Exactly solvable pieces for the SU(3) Heisenberg model on a bond-depleted simple cubic lattice, J = (3/4, 1, 1)

SU(3) spins, each with three colours, sit on an infinite simple cubic lattice with 2/9 of its bonds removed. Its 3D cell has three sites (A1, A2, B), and B(1,−1,0) is B shifted by (1,−1,0) cells. Each cell's seven bonds form three symmetry classes:
class 1, J₁ = 3/4: A1–B, A1–B(1,−1,0), A2–B, A2–B(1,−1,0) (making one-dimensional strands)
class 2, J₂ = 1: A1–A2(1,0,−1), A1–A2(0,1,−1) (making chains)
class 3, J₃ = 1: A1–A2(0,0,−1) (making dimers)
H = Σ J Pᵢⱼ counts each bond once, and Pᵢⱼ swaps two sites' colours. Bound the ground-state energy per site, e.

Decimal bounds are rounded outwards (lower ones down, upper ones up). Gaps and percentages come from the printed numbers.

Let pₖ be the mean of ⟨P⟩ over class k. The classes have 4/3, 2/3 and 1/3 bonds per site, so e = p₁ + (2/3)p₂ + (1/3)p₃. An operator inequality on a small piece, averaged over its symmetry copies, constrains p₁, p₂ and p₃ in any state. Minimizing e under such constraints gives a lower bound. A piece's sites are numbered as listed. The sum C of all swaps within a set equals Σ (column − row) over the boxes of its Young diagram, which has at most three rows, and subsets' diagrams combine by the Littlewood–Richardson rule. Diagrams are given by row lengths, in the order of the C terms.

Single bonds allow −1 ≤ p₁, p₂, p₃ ≤ 1, so e ≥ −2, with the optimum p = (−1, −1, −1).

Stars.
(a) On the four-arm star {B, A1, A2, A1(−1,1,0), A2(−1,1,0)}, P₁₂+P₁₃+P₁₄+P₁₅ = C(1…5) − C(2…5) has minimum −2, at [2,2,1] [2,2] (C = −2, 0) and [3,1,1] [3,1] (C = 0, 2), and next −1, at [4,1] [4] (C = 5, 6). Its four bonds of class 1 give 4p₁ ≥ −2, which the last optimum's −4 violates.
(b) On the five-arm star {A1, B, A2(0,0,−1), A2(1,0,−1), A2(0,1,−1), B(1,−1,0)}, P₁₂+P₁₃+P₁₄+P₁₅+P₁₆ = C(1…6) − C(2…6) has minimum −2, at [3,2,1] [3,2] (C = 0, 2) and [4,1,1] [4,1] (C = 3, 5), and next −1, for example at [2³] [2,2,1] (C = −3, −2). Its bonds 1–2, 1–6 (class 1), 1–4, 1–5 (class 2) and 1–3 (class 3) give 2p₁ + 2p₂ + p₃ ≥ −2, which the last optimum's −5 violates.
By (a) and (b), e = (1/12)(4p₁) + (1/3)(2p₁ + 2p₂ + p₃) ≥ −1/6 − 2/3 = −5/6, now at p = (−1/2, −1/2, 0).

Complete multipartite pieces.
(c) On the square {A1, A2, B, B(1,−1,0)} (opposite corners first), P₁₃+P₁₄+P₂₃+P₂₄ = C(1…4) − C(3,4) − C(1,2) has minimum −2, at [2,1,1] [2] [1,1] (C = −2, 1, −1) and [2,2] [2] [2] (C = 0, 1, 1), up to swapping like groups of sites, and next 0, for example at [2,1,1] [1,1] [1,1] (C = −2, −1, −1). Its four bonds of class 1 give 4p₁ ≥ −2, which the last optimum's −2 just meets.
They gain nothing, as p = (−1/2, −1/2, 0) still satisfies both inequalities kept for these pieces. The other is 2p₁ + 2p₂ ≥ −2, from equal weights on the square {A1, A1(1,−1,0), A2(1,0,−1), B(1,−1,0)} (opposite corners first).

Trial states give upper bounds.
A group of n sites, antisymmetrized in n colours, has P = −1 inside. Between groups of n and m sites with s colours in common, ⟨P⟩ = s/(nm).
Colour {A1, A2(0,0,−1)} with 1,2, {B} with 3, {A1(0,1,0), A2(0,1,−1)} with 1,3 and {B(0,1,0)} with 2, and repeat by (1,1,0), (1,−1,0) and (0,0,1). Then p₁ = 0, p₂ = 1/4 and p₃ = −1, so e ≤ −1/6 < −0.1666.
Colour {A1, B, A2(0,0,−1)} with 1,2,3, and repeat in every cell. Then p₁ = (−1 + 3 × 1/3)/4 = 0, p₂ = 1/3 and p₃ = −1, so e ≤ −1/9 < −0.1111.
Random colours have e = 2/3, and the first state gains 5/6 on that.

Each row keeps the pieces above it, except in the last column. Gaps run from the exact fractions above to the −1/6 of the first state, relative to that gain.
pieces added | inequalities kept for these pieces (the strongest for each left side) | e ≥ | gap | e ≥ from these and single bonds
single bonds | 6 | −2.0000 | 220% | −2.0000
stars | 13 | −0.8334 | 80% | −0.8334
complete multipartite pieces | 2 | −0.8334 | 80% | −1.1667
The last column also rests on:
  for complete multipartite pieces, e = (1/3)p₃ + (1/12)(4p₁) + (1/3)(2p₁ + 2p₂) ≥ −1/3 − 1/6 − 2/3 = −7/6
Of the inequalities kept in all rows together, eleven aren't printed above, as no bound in the table needs them.

So −0.8334 ≤ e ≤ −0.1666. The first state leaves slack 2 in (a) and 3/2 in (b). Multiplied by 1/12 and 1/3, that is 25% and 75% of the gap of 2/3. With e ≤ −1/6, single bonds and the lettered inequalities force −0.500 ≤ p₁ ≤ 0.834.

With unweighted pieces alone, the bound depends on the number of colours as follows:
colours | inequalities that decide | e ≥
2 | 4p₁ ≥ −1 (four-arm star); 2p₁ + 2p₂ + p₃ ≥ −1 (five-arm star) | −5/12
3 | 4p₁ ≥ −2 (four-arm star); 2p₁ + 2p₂ + p₃ ≥ −2 (five-arm star) | −5/6
4 | 4p₁ ≥ −3 (four-arm star); 2p₁ + 2p₂ + p₃ ≥ −3 (five-arm star) | −5/4
5 | p₁ ≥ −1 (bond); 2p₁ + 2p₂ + p₃ ≥ −4 (five-arm star) | −5/3
6 or 8 | p₁ ≥ −1 (bond); p₂ ≥ −1 (bond); p₃ ≥ −1 (bond) | −2